Coupled CH₃ and CD₃ tops in 2,2-dimethyloxirane

In 2,2-dimethyloxirane (SMILES CC1(C)CO1), top 1 is a CH₃ on C and top 2 a CD₃ on C. Let φᵢ be top i's angle from the potential's minimum, right-handed about the bond that points out to it. With pᵢ = −i∂/∂φᵢ, yᵢ = 1 − cos 3φᵢ and sᵢ = sin 3φᵢ, the model on the torus is, in cm⁻¹,

H = 5.43p₁² + 2.83p₂² − 0.16p₁p₂ + 483y₁ + 483y₂ + 60y₁y₂ − 68s₁s₂.

The potential was fitted to MP2/def2-TZVP energies of relaxed structures (rms error 10 cm⁻¹), and the kinetic terms come from the moments of inertia; the rounded numbers define H. Each pᵢ is conserved modulo 3. Let E(σ₁,σ₂) be the lowest level with pᵢ ≡ σᵢ, and bound E(0,0), E(1,0), E(0,1), E(1,1) and E(1,−1) well enough to order them. All claims are about this model, not about experiment.

Bounds, including derived ones and the separated tops' levels, are rounded outwards (lower ones down, upper ones up), unless marked ≈. The percentage comes from the printed numbers.

First separate the tops, using −0.16p₁p₂ ≥ −0.08(p₁² + p₂²), 60y₁y₂ ≥ 0 and −68s₁s₂ ≥ −34(s₁² + s₂²). Then H ≥ h₁ + h₂, with h₁ = 5.35p₁² + 483y₁ − 34s₁² and h₂ = 2.75p₂² + 483y₂ − 34s₂². Plane waves with a bounded tail give their two lowest levels from below: h₁ has 98.199 and 290.531 for σ = 0, and 98.199 and 290.528 for σ = ±1; h₂ has 70.793 and 210.442 for σ = 0, and 70.793 and 210.442 for σ = ±1. The sum of the two tops' lowest levels bounds a sector's lowest level. The smaller sum with one top excited, β, bounds its next level.

In every sector the separable bound is 168.992, and β = 308.641.

Against the upper bound E(0,0) ≤ 182.593221 found below, this is 13.6 too low (7.4% of E(0,0), in 400 ms), whereas the product state closest to the last Ritz vector below gives E(0,0) ≤ 182.84, 0.25 higher. Switching on one coupling at a time (uncertified), −0.16p₁p₂ moves the level by −0.0090 and leaves a slack of 1.8; 60y₁y₂ moves the level by 0.54 and leaves a slack of 0.55; −68s₁s₂ moves the level by −0.35 and leaves a slack of 11.

In waves with pᵢ = σᵢ + 3kᵢ, the diagonal is the kinetic energy plus 1026, and the elements for a step in (p₁, p₂) are −271.5 for ±(3, 0), −271.5 for ±(0, 3), 32 for ±(3, 3) and −2 for ±(3, −3). Keep |kᵢ| ≤ M. The Ritz vector's mean and variance, evaluated exactly, go into Temple's inequality with β. In the table it first beats the separable bound at M = 4, where it is 182.792 − 195.67/(308.641 − 182.792) ≈ 181.24 for E(0,0). Differences between sectors are taken before the levels' bounds are rounded.

M | E(0,0) | E(1,0) − E(0,0) | E(0,1) − E(0,0) | E(1,1) − E(1,−1) | time
1 | no bound | no bound | no bound | no bound | 7 ms
2 | [81, 207] | [−131, 127] | [−128, 127] | [−137, 137] | 20 ms
3 | [168, 186] | [−18, 17] | [−18, 17] | [−20, 20] | 30 ms
4 | [181.2, 182.8] | [−1.7, 1.6] | [−1.9, 1.7] | [−2.2, 2.2] | 50 ms
5 | [182.512, 182.603] | [−0.10, 0.10] | [−0.13, 0.10] | [−0.14, 0.14] | 80 ms
6 | [182.5902, 182.5935] | [−0.0033, 0.0033] | [−0.0053, 0.0034] | [−0.006, 0.006] | 100 ms
7 | [182.593152, 182.593225] | [−0.00004, 0.00011] | [−0.00014, 0.00008] | [−0.00015, 0.00015] | 100 ms
8 | [182.593219, 182.593221] | [3.59×10⁻⁵, 3.82×10⁻⁵] | [−2.3×10⁻⁶, 1.2×10⁻⁶] | [−2.4×10⁻⁶, 2.4×10⁻⁶] | 200 ms
9 | [182.593220, 182.593221] | [3.7048×10⁻⁵, 3.7070×10⁻⁵] | [0.6×10⁻⁸, 4.4×10⁻⁸] | [−2.7×10⁻⁸, 2.7×10⁻⁸] | 300 ms
10 | [182.593220, 182.593221] | [3.7058×10⁻⁵, 3.7060×10⁻⁵] | [3.183×10⁻⁸, 3.212×10⁻⁸] | [−2.1×10⁻¹⁰, 2.1×10⁻¹⁰] | 400 ms
11 | [182.593220, 182.593221] | [3.7058×10⁻⁵, 3.7059×10⁻⁵] | [3.2032×10⁻⁸, 3.2034×10⁻⁸] | [−1.2×10⁻¹², 1.1×10⁻¹²] | 400 ms
12 | [182.593220, 182.593221] | [3.7058×10⁻⁵, 3.7059×10⁻⁵] | [3.2033×10⁻⁸, 3.2034×10⁻⁸] | [−1.38×10⁻¹⁴, −0.49×10⁻¹⁴] | 600 ms
13 | [182.593220, 182.593221] | [3.7058×10⁻⁵, 3.7059×10⁻⁵] | [3.2033×10⁻⁸, 3.2034×10⁻⁸] | [−9.343×10⁻¹⁵, −9.316×10⁻¹⁵] | 700 ms

The sign of E(1,0) − E(0,0) is fixed at M = 8, the sign of E(0,1) − E(0,0) is fixed at M = 9 and the sign of E(1,1) − E(1,−1) is fixed at M = 12. The last row's bounds also put E(1,0) − E(0,1) in [3.7026×10⁻⁵, 3.7027×10⁻⁵] and E(1,1) − E(1,0) in [3.2033×10⁻⁸, 3.2034×10⁻⁸], so the order in 2,2-dimethyloxirane is E(0,0) < E(0,1) < E(1,0) < E(1,1) < E(1,−1). The splitting E(1,0) − E(0,0) is 1.1109 to 1.1111 MHz. For independent tops the splittings would add; here the mean of E(1,±1) departs from that by an amount in [1.66×10⁻¹⁴, 1.67×10⁻¹⁴]. Alone, and uncertified, −0.16p₁p₂ would make E(1,1) − E(1,−1) equal to −1.1×10⁻¹⁴, and −68s₁s₂ to 3.6×10⁻¹⁶.

Gaps and ratios use the printed bounds unless stated. Intermediate decimals and uncertified values are each rounded from full precision. The conclusions use the row M = 13.